Magnetization steps of spins 1/2 on a ring of 17 with third-neighbour bonds

All 17 sites have spin s = 1/2. H = Σ J Sᵢ·Sⱼ over 34 bonds:
J = 1 on the path 1–2–…–17, 1–4, 1–15, 1–17, 2–5, 2–16, 3–6, 3–17, 4–7, 5–8, 6–9, 7–10, 8–11, 9–12, 10–13, 11–14, 12–15, 13–16, 14–17
Bound the lowest energy E(S) of each total spin. With M the total Sᶻ, which M are provably the ground state's in H − hM?

Bounds on E(S) are rounded outwards (lower ones down, upper ones up), and the largest ε is rounded up. Gaps, steps and percentages come from the printed numbers.

The polarized state has E(17/2) = 34×0.25 = 8.5. A magnon Σ uᵢS⁻ᵢ lowers this by ε if εuᵢ = Σⱼ J sⱼ(uᵢ − uⱼ). Here Σⱼ J sⱼ is 2 on every site, which leads to ε(ε⁸ − 17ε⁷ + (493/4)ε⁶ − (1989/4)ε⁵ + (19499/16)ε⁴ − (29631/16)ε³ + (108477/64)ε² − (54179/64)ε + 44489/256)² = 0. The largest ε is just under 3.8332 (2-fold). Magnons are bosons whose hard cores and SᶻSᶻ repulsion (J > 0) only raise the energy, so E(17/2 − k) ≥ 8.5 − 3.8332k, and ε is the saturation field.

For S = 7/2, split H − 2M into solvable pieces and their symmetry images, whose minima add up to a lower bound. S(A) sums the spins on the sites A, and a ⊗ b → c gives the sizes of two spins and of their sum. M′ is a piece's own M:
  0.5 S(1,3)·S(4,17) − 0.5M′ is least at 1 ⊗ 1 → 0: 0.5×(−2) − 0.5×0 = −1 [17 images]
Bonds in several pieces get their full J: 2×0.5 = 1 on 1–2, 1–4 (and bonds equivalent by symmetry). The pieces' fields total 4×0.5 = 2 on every site. The sum is −17×1 = −17, so at M = S, E(S) ≥ −17 + 2S.

A moment bound minimizes ⟨H⟩ requiring only ⟨O†O⟩ ≥ 0 for spin polynomials O of a given degree (at degree 3, scalars and vectors on connected sites), and that S² acts as S(S+1) in the moments used. From degree 2 it also uses two facts about a sector's lowest state: ⟨[H, Sᵢ·Sⱼ×Sₖ]⟩ = 0, and ⟨[O, [H, O]]⟩ ≥ 0 for O = Σ c Sᵢ·Sⱼ. At S = 7/2 the sizes are 8 (<0.1 s), 260 (0.6 s) and 1562 (7 s) moments. Certified bounds on E(S), with the pieces retuned for each S:
S | multiplets | magnons ≥ | pieces ≥ | degree 1 ≥ | degree 2 ≥ | degree 3 ≥ | trial ≤
15/2 | 16 | 4.666 | 4.500 | −8.999 | 4.666 | 4.666 | 4.667
13/2 | 119 | 0.833 | 0.500 | −12.381 | 0.845 | 0.939 | 1.103
11/2 | 544 | −3.000 | −3.500 | −15.313 | −2.521 | −2.361 | −2.058
9/2 | 1700 | −6.833 | −7.250 | −17.793 | −5.343 | −5.178 | −4.789
7/2 | 3808 | −10.666 | −10.000 | −19.822 | −7.650 | −7.519 | −7.075
5/2 | 6188 | −14.500 | −12.000 | −21.401 | −9.465 | −9.360 | −8.910
3/2 | 7072 | −18.333 | −12.750 | −22.528 | −10.769 | −10.662 | −10.295
1/2 | 4862 | −22.166 | −12.750 | −23.205 | −11.510 | −11.361 | −11.241

Relative to the spectrum's width, about 8.5 + 11.241 = 19.741, the worst gaps to the trial energies are 55% for magnons (at S = 1/2), 16% for pieces (at S = 5/2), 69% for degree 1 (at S = 15/2), 2.9% for degree 2 (at S = 7/2) and 2.3% for degree 3 (at S = 5/2).

M = S is lowest wherever its trial energy − hS is below the lower bound − hS′ of every other spin S′. That proves these steps below saturation:
  M = 1/2 between h = 0 and −10.662 + 11.241 = 0.579
  M = 13/2 between h = 1.103 + 2.361 = 3.464 and 4.666 − 1.103 = 3.563
  M = 15/2 between h = 4.667 − 0.939 = 3.728 and 8.5 − 4.667 = 3.833
The widest of these, at 1/17 of the full M, spans 15% of the saturation field. The table leaves M = 3/2, 5/2, 7/2, 9/2 and 11/2 undecided.